Quantum bond vibrations in an acyclic C₁₄H₁₆⁺ skeleton

In a Su–Schrieffer–Heeger model without Coulomb terms, 13 π electrons in all, each of spin ½, move on 14 carbon atoms, bonded along 1–2–3–4–5–6–7–8–9–10, 3–14, 4–13, 8–11–12. The one-electron matrix h has −t on each of the 13 bonds, and each t is the coordinate of its own untruncated oscillator, with the potential (t − 1)²/κ and the quantum ω. In units of an unstrained bond's hopping, κ = 1 and ω = 0.1. Enclose the ground energy E, counted from the free oscillators' zero-point energy.

Bounds are rounded outwards (lower ones down, upper ones up), and both terms of a bond's energy are rounded so as to lower it. The tables' gaps come from the printed numbers.

At t = 1, det(x + h) = (x − 1)²(x + 1)²(x¹⁰ − 11x⁸ + 40x⁶ − 52x⁴ + 16x² − 1). The occupied Hückel levels are −2.144, −1.985, −1.436, −1.000, −1.000, −0.565, −0.290, the last singly, which before rounding give −16.548. A Lewis structure that doubles 1–2, 3–14, 4–13, 5–6, 7–8, 9–10, at t = 2, gives E ≤ −6·3 = −18.

At any geometry the electrons' energy is at least −tr|X| − μ, with X = h − μ, and tr|X| ≤ tr(A + XA⁻¹X)/2 for every matrix A > 0. That is quadratic in the t's, so H lies above a set of softened harmonic oscillators. For μ = 0 and a diagonal A, each atom adds −A/2. A bond gains −ct², with c the mean of 1/A on its two atoms, and its ground energy is −c/(1 − κc) + (ω/2)(√(1 − κc) − 1).
A = 2.4, as in McClelland's bound, gives E ≥ −14·1.2 − 13(0.7143 + 0.0119) = −26.2406. Better, take A = 1.9 on the five atoms with one bond, 2.4 on the six atoms with two bonds and 2.9 on the three atoms with three bonds:
three bonds of type 1–2: c = 215/456, 1 − κc = 241/456, energy −0.8922 − 0.0137
two bonds of type 1–3: c = 240/551, 1 − κc = 311/551, energy −0.7718 − 0.0125
two bonds of type 2–2: c = 5/12, 1 − κc = 7/12, energy −0.7143 − 0.0119
five bonds of type 2–3: c = 265/696, 1 − κc = 431/696, energy −0.6149 − 0.0107
one bond of type 3–3: c = 10/29, 1 − κc = 19/29, energy −0.5264 − 0.0096
So E ≥ −(5·1.9 + 6·2.4 + 3·2.9)/2 − 3·0.9059 − 2·0.7843 − 2·0.7262 − 5·0.6256 − 1·0.536 = −25.7027.

From above, relaxing the bonds to t = 1 + κp, with p the bond order, moves the levels to −3.34, −3.10, −2.42, −1.88, −1.81, −1.25, −0.60, at an elastic cost of 5.865. From the unrounded levels, that determinant gives E ≤ −22.318, and mixing in states with one phonon and one electron–hole pair gives E ≤ −22.368 (20 ms). The tables give upper minus lower bound relative to the upper bound's gain over Hückel, here 5.820. The choice A = |X|, with μ at the Fermi level, makes the inequality exact at one geometry, but here μ lies on the half-filled level, so |X| is singular. The first two rows are worked above, and the last bound is a separate certificate with a full matrix A.
A | E ≥ | gap
a number | −26.2406 | 67%
by number of bonds | −25.7027 | 57%
optimized (50 ms) | −22.824 | 7.8%

The optimized A leaves frequencies of 0.13, 0.28, 0.39, 0.39, 0.47, 0.52, 0.58, 0.66, 0.71, 0.72, 0.75, 0.77, 0.79 times ω. Against the determinant it loses 0.506, 42% of that in the potential's minimum and 58% in zero-point energy, while the phonon admixture gains 0.050. Uncertified:
bonds | relaxed t | mean t in the lower bound
1–2 | 1.95 | 1.93
2–3 | 1.31 | 1.32
3–4 | 1.29 | 1.30
3–14 | 1.90 | 1.88
4–5 | 1.47 | 1.46
4–13 | 1.80 | 1.79
5–6 | 1.67 | 1.67
6–7 | 1.61 | 1.59
7–8 | 1.60 | 1.60
8–9, 8–11 | 1.43 | 1.41
9–10, 11–12 | 1.88 | 1.88

one change | range of relaxed t | E ≥, optimized A | E ≤ | gap
ω = 0.03 | as above | −22.615 | −22.334 | 4.9%
ω = 0.3 | as above | −23.360 | −22.455 | 15%
ω = 0.5 | as above | −23.834 | −22.528 | 22%
ω = 1 | as above | −24.896 | −22.676 | 36%
κ = 0.1 | 1.04 to 1.09 | −17.212 | −17.123 | 15%
κ = 0.2 | 1.07 to 1.18 | −17.839 | −17.699 | 12%
κ = 0.3 | 1.10 to 1.28 | −18.462 | −18.277 | 11%
κ = 1.2 | 1.34 to 2.15 | −24.086 | −23.549 | 7.7%
κ = 1.5 | 1.40 to 2.44 | −25.998 | −25.330 | 7.6%